Laser alignment of phenylacetylene at 1 GW/cm²

Treat phenylacetylene (SMILES C#Cc1ccccc1) as a rigid rotor with polarizabilities 21.29, 13.41 and 7.84 Å³ along its principal axes of inertia a, b and c (B3LYP/def2-SVPD), in a linearly polarized, nonresonant laser. With no angular momentum about the polarization, a state is a function of the polarization's direction n = (x, y, z) in that frame. In GHz, with L = −i n×∇ on the unit sphere, rounded rotational constants, a coupling of 0.3163 per Å³·GW/cm² and an isotropic shift dropped,

H = 5.66 L_x² + 1.52 L_y² + 1.2 L_z² − 4.25x² − 1.76y².

Ignoring nuclear spin, bound the ground level E, the distance δ to the lowest level that is odd under n → −n, and the alignment ⟨x²⟩. All claims are about this model, not about experiment.

Bounds, including derived ones, are rounded outwards (lower ones down, upper ones up). Percentages come from the printed numbers.

Write X = x², Y = y² and Z = z², so that X + Y + Z = 1. Since ‖(iL_x − w·yz)ψ‖² ≥ 0, L_x² ≥ w(Z − Y) − w²YZ for any real w, and cyclically for the other axes. The choices w = (−0.101, 0.88, −0.778) give

5.66 L_x² ≥ −0.57166(Z − Y) − 0.05773766YZ,
1.52 L_y² ≥ 1.3376(X − Z) − 1.177088ZX,
1.2 L_z² ≥ −0.9336(Y − X) − 0.7263408XY,

so H ≥ U ≈ −1.9788X − 2.12194Y − 1.90926Z − 0.05774YZ − 1.17709ZX − 0.72634XY. A quadratic on a triangle is lowest at a corner, or at a stationary point of an edge or of the inside. The corners give −1.97880, −2.12194 and −1.90926, and the stationary points −2.23933 at (0.53, 0, 0.47), −2.23901 at (0.401, 0.599, 0) and −2.23945 at (0.485, 0.205, 0.31). Hence E ≥ −2.2395, where the potential alone gives −4.25.

The table shows what each square is worth, with the other w's optimized again. If the w's add to zero, U is the local energy of the exponential of a quadratic form, as in Barta's method. Slack is the distance to the best upper bound below, −2.14023667, relative to the zero-point energy 2.11.

choice | bound | slack
all three free | −2.2395 | 4.7%
sum zero: (−0.101, 0.88, −0.779) | −2.2397 | 4.7%
without 5.66 L_x² | −2.310 | 8.0%
without 1.52 L_y² | −2.589 | 21%
without 1.2 L_z² | −2.499 | 17%

Here the third free parameter gains almost nothing over Barta's form.

From above, a constant has energy −6.01/3, so E ≤ −2.0033, too high by 6.5% of the zero-point energy. To converge, keep the spherical harmonics of one parity up to degree J (Ritz's upper bound), and among the rest replace the potential by −4.25. That lowers H and leaves only degree J + 2 coupled, while higher degrees lie above 1.2(J + 4)(J + 5) − 4.25.

J (even, odd) | E | odd level | δ | time
0, 1 | [−2.18, −2.00] | [−0.247, −0.181] | [1.75, 2.00] | 10 ms
2, 3 | [−2.14027, −2.13974] | [−0.239147, −0.239064] | [1.90059, 1.90121] | 10 ms
4, 5 | [−2.14023693, −2.14023667] | [−0.239143331, −0.239143309] | [1.90109, 1.90110] | 10 ms

This passes the three squares at J = 0. Without the laser δ would be 2.72, so it is now 0.70 of that. E is concave in the coefficient 4.25 of −x², with slope −⟨x²⟩. It is at least −2.123733 at 4.21 and −2.156783 at 4.29, and at most −2.140236 midway. So (−2.123733 + 2.140236)/0.04 ≤ ⟨x²⟩ ≤ (−2.140236 + 2.156783)/0.04, and the a axis of phenylacetylene has 0.4125 ≤ ⟨x²⟩ ≤ 0.4137. The last Ritz state has means (0.413, 0.3, 0.287) for (X, Y, Z), uncertified.

Gaps and ratios use the printed bounds unless stated. Intermediate decimals and uncertified values are each rounded from full precision.